Temple's bound by hand for the lowest Pᵉ level of charges −2, −1, +4 with masses 2, 1, 18

Particles 1, 2 and 3 have charges −2, −1, +4 and masses 2, 1, 18, and move in continuous space. With ħ = 1,
H = p₁²/4 + p₂²/2 + p₃²/36 − 8/r₁ − 4/r₂ + 2/r₁₂,
where r₁ and r₂ are measured from particle 3 and p₃ = −p₁ − p₂.
The Pᵉ sector has L = 1 and even parity. It has no s orbitals, so its continuum starts at E∞ = −14.4, the 2p energy of the pair (1, 3), whose reduced mass is 1.8. Enclose its lowest level E₁ with a single exponential, relative to the binding energy B = E∞ − E₁.

Bounds are rounded outwards (lower ones down, upper ones up). Gaps and the final percentages come from the printed numbers.

Removing the recoil. Particle 3's kinetic energy and a share of particle 1's attraction form a hydrogenic problem, with no s wave in this sector, so p₃²/36 − 0.8/r₁ ≥ −18 × 0.8²/8. That leaves an atom with a fixed centre:
H ≥ H′ = p₁²/4 + p₂²/2 − 7.2/r₁ − 4/r₂ + 2/r₁₂ − 1.44

The next level. Removing the positive term 2/r₁₂ lowers the first levels to −16.4 (2p2p), −15.2888… (2p3p), −14.9 (2p4p) and −14.72 (2p5p). On 2p2p, 2p3p and 2p4p, r₁₂ has the matrix D ≈ [1.3054, −0.42936, −0.17782; −0.42936, 3.1500, −0.93290; −0.17782, −0.93290, 5.7642], and by Cauchy–Schwarz 1/r₁₂ is at least the operator that is D⁻¹ on them and 0 elsewhere (Bazley's projection). Adding 2D⁻¹ to their energies gives [−14.7739, 0.2484, 0.0904; 0.2484, −14.5840, 0.1217; 0.0904, 0.1217, −14.5305], with eigenvalues −14.9450, −14.6342 and −14.3093. 2p5p and the higher states stay put, so, rounding down, E₂ ≥ −14.72. With no level in between, (H − E₁)(H + 14.72) ≥ 0, which is Temple's E₁ ≥ ⟨H⟩ − σ²/(−14.72 − ⟨H⟩) for a state with ⟨H⟩ < −14.72 and variance σ².

An uncorrelated function. Take φ = A exp(−7.2r₁ − 0.8r₂), with wⱼ = xⱼ + iyⱼ, A = w₁z₂ − z₁w₂ and θᵢ the angle at particle i:
Hφ/φ = −3316/225 − 104/(45r₂) + 2/r₁₂ − 0.32 cos θ₃.
Here ⟨1/r₂⟩ = 0.4, ⟨1/r₁₂⟩ = 0.395316 and ⟨cos θ₃⟩ = 0, so ⟨H⟩ ≈ −14.737778 − 0.924444 + 0.790632 = −14.87159, which rounds up to −14.8715. Also ⟨1/r₁₂²⟩ ≈ 0.206412, ⟨1/r₂²⟩ = 16/75, ⟨1/(r₂r₁₂)⟩ = 0.207504, ⟨cos² θ₃⟩ = 0.2 and ⟨cos θ₃/r₁₂⟩ = 0.013716. The covariances of 1/r₂, 1/r₁₂ and cos θ₃ are
[0.0533333, 0.0493776, 0; 0.0493776, 0.0501373, 0.0137160; 0, 0.0137160, 0.200000].
Weighted by the coefficients in Hφ/φ, the diagonal gives 0.284866 + 0.200549 + 0.020480 and the cross terms −0.474025, so σ² ≈ 0.03187. Subtracting 0.03187/0.1515 gives −15.082 ≤ E₁ ≤ −14.8715.

A correlated function. Take φ = A exp(−7.2r₁ − 0.7r₂ − 0.05r₁₂):
Hφ/φ ≈ −14.66049 − 227/(90r₂) + 2.15/r₁₂ − 0.18 cos θ₁ − 0.035 cos θ₂ − 0.28 cos θ₃.
Here ⟨1/r₂⟩ ≈ 0.37474, ⟨1/r₁₂⟩ ≈ 0.37138, ⟨cos θ₁⟩ ≈ 0.096217, ⟨cos θ₂⟩ ≈ 0.98966 and ⟨cos θ₃⟩ ≈ 0.0068726, so ⟨H⟩ ≈ −14.66049 − 0.94518 + 0.79847 − 0.01732 − 0.03464 − 0.00192 = −14.86108, which rounds up to −14.861. The covariances of 1/r₂, 1/r₁₂, cos θ₁, cos θ₂ and cos θ₃ are
[0.04670, 0.04375, 0.01215, −0.003227, −2.241e-5; 0.04375, 0.04453, −3.018e-4, −0.003104, 0.01215; 0.01215, −3.018e-4, 0.1987, −8.622e-4, −0.1958; −0.003227, −0.003104, −8.622e-4, 5.902e-4, −8.964e-4; −2.241e-5, 0.01215, −0.1958, −8.964e-4, 0.2001].
Weighted by the coefficients in Hφ/φ, the diagonal gives 0.29709 + 0.20584 + 0.00644 + 0.0000007 + 0.01569 and the cross terms −0.49776, so σ² ≈ 0.0273. Subtracting 0.0273/0.141 gives −15.055 ≤ E₁ ≤ −14.861.

For scale, a separate calculation with 91 Hylleraas terms gives −14.8935 ≤ E₁ ≤ −14.8923, whose upper end gives B ≈ 0.492. These are several choices of exp(−αr₁ − βr₂ + γr₁₂), some tuned on a coarse grid:
choice | α, β, γ | E₁ ≤ | σ² | E₁ ≥ | gap/B
hydrogenic | 7.2, 36/19, 0 | −14.506 | 0.858 | none, as ⟨H⟩ > −14.72 | –
tuned for ⟨H⟩ at γ = 0 | 7.2, 1, 0 | −14.890 | 0.0374 | −15.110 | 0.45
tuned for Temple at γ = 0 | 7.2, 0.8, 0 | −14.8715 | 0.03187 | −15.082 | 0.43
tuned for ⟨H⟩ | 7.2, 1, 0 | −14.890 | 0.0374 | −15.110 | 0.45
tuned for Temple | 7.2, 0.7, −0.05 | −14.861 | 0.0273 | −15.055 | 0.39
exact cusps | 7.2, 36/19, 2/3 | −14.715 | 1.84 | none, as ⟨H⟩ > −14.72 | –

One more term, ψ = (1 + t f) A exp(−7.2r₁ − 0.7r₂ − 0.05r₁₂), with t chosen for the lower bound:
f | t | E₁ ≤ | σ² | E₁ ≥ | gap/B
(r₁₂ − r₂) | 0.012 | −14.861 | 0.02679 | −15.051 | 0.39
The table leaves out f = r₁₂, r₁₂², r₁r₂ cos θ₃, (r₁ − r₂)², r₁r₂, r₁, r₂ and r₂², each of which removes under 3% of the lower bound's error. For f = (r₁₂ − r₂), in Lehmann's form, E₁ ≥ −14.72 + ‖(H + 14.72)ψ‖²/⟨ψ|H + 14.72|ψ⟩ ≈ −14.72 − (0.04720 − 0.07851t + 3.366t²)/(0.1411 + 0.01576t − 0.2836t²), which at t = 0.012 is at least −15.051.

Measured from −14.8923, that function's upper bound is 6.4% of B higher and its lower bound 32% lower, against 310% without repulsion. Bazley's small matrix itself gives E₁ ≥ −14.945, which is 11% lower, and so beats every Temple bound from these one- and two-term functions.